Temple and Schur bounds for Fe₃V as a sulfide-bridged cubane

Sites 1, 3 are Fe²⁺ (s = 2); site 2 is V³⁺ (s = 1); site 4 is Fe³⁺ (s = 5/2). H = Σ J Sᵢ·Sⱼ over 6 bonds (model values, cm⁻¹):
J = 200 on 2–4
J = 150 on 1–3, 1–4, 3–4
J = 110 on 1–2
J = 100 on 2–3
Bound E(S), the lowest energy of total spin S, and find the ground state's spin.

Bounds are rounded outwards (lower ones down, upper ones up), and the squared elements w and the terms of Schur's sum are rounded up. Errors and differences come from the printed numbers.

With S(…) summing spins, H is H₀ = 150 S₁·S₃ + 100 S(1,3)·S₂ + 150 S(1,2,3)·S₄ plus V = 10 S₁·S₂ + 50 S₂·S₄. If S(1,3) and S(1,2,3) have spins a and b, H₀ has Kambe's levels ε = 25 a(a+1) − 25 b(b+1) + 75 S(S+1) − 1656.25. Piece by piece,
  10 S₂·S(1,4) ≥ −10×1×(9/2 + 1) = −55
  40 S₂·S₄ ≥ −40×1×(5/2 + 1) = −140
Pairs in several pieces get their full J: 40 + 10 = 50 on 2–4. So V ≥ −55 − 140 = −195.

By Weyl, a sector's nth level is at least its nth ε − 195; ρ is this bound for n = 2. Its first Kambe state has ⟨H⟩ = η ≥ E, where each bond of V adds J × projection factors × the dot product of the groups it joins. V's squared elements w to other states follow from 6j symbols, and only nonzero ones are listed. Temple gives E ≥ η − Σw/(ρ − η) if η < ρ. The Schur complement gives E ≥ L if L < ρ and Σ w/(ε − 195 − L) ≤ η − L.

S = 1/2, 6 multiplets: (a, b) = (2, 3) at ε = −1750, (1, 2) at −1700, (2, 2) at −1600, (3, 3) at −1600, …
  η = −1750 + 10×(1/2)×2 + 50×(1/3)×(−10) = −5720/3, between −1906.667 and −1906.666, and ρ = −1895.
  To (2, 2) at −1600: w = 50²×7/18 < 972.3
  To (3, 3) at −1600: w = 10²×16/7 < 228.6
  Temple: E ≥ −1906.667 − 1200.9/11.666 ≥ −2009.61, worse than Weyl's −1945.
  Schur: L = −1916.55 works, as 972.3/121.55 + 228.6/121.55 ≤ 8 + 1.881 = 9.881 ≤ 9.883.

S = 3/2, 11 multiplets: (a, b) = (3, 4) at ε = −1575, (2, 3) at −1525, (1, 2) at −1475, (0, 1) at −1425, …
  η = −1575 + 10×(1/2)×3 + 50×(1/4)×(−25/2) = −1716.25, and ρ = −1720.
  To (3, 3) at −1375: w = 50²×405/448 < 2260.1
  To (4, 4) at −1375: w = 10²×5/4 = 125
  Temple fails, as η ≥ ρ.
  Schur: L = −1731.06 works, as 2260.1/161.06 + 125/161.06 ≤ 14.0327 + 0.7762 = 14.8089 ≤ 14.81.

Diagonalization certifies −1911.5950 ≤ E(1/2) ≤ −1911.5949. Errors from that upper end, relative to η − E ≈ −1906.666 + 1911.5949 = 4.9289, with Schur and Ritz keeping the lowest Kambe states exactly:
  Weyl: ≥ −1945 (678%)
  Temple: ≥ −2009.61 (1989%)
  1 state: ≥ −1916.55 (101%), ≤ −1906.666 (100%)
  2 states: ≥ −1916.98 (109%), ≤ −1906.666 (100%)
  4 states: ≥ −1911.624 (0.59%), ≤ −1911.569 (0.53%)
  5 states: ≥ −1911.5955 (0.012%), ≤ −1911.5944 (0.010%)
Schur's bound holds at every size, but need not rise with it.
Second-order perturbation theory, −1906.666 − 972.3/150 − 228.6/150 ≈ −1914.67, is too low by 62% of η − E.

For other spins Weyl gives E(5/2) ≥ −1445 from (4, 5), E(7/2) ≥ −920 from (4, 5), E(9/2) ≥ −245 from (4, 5), and no less for the rest. So S = 1/2 is lowest, by between −1731.06 + 1911.5949 = 180.5349 and −1716.25 + 1911.595 = 195.345 cm⁻¹.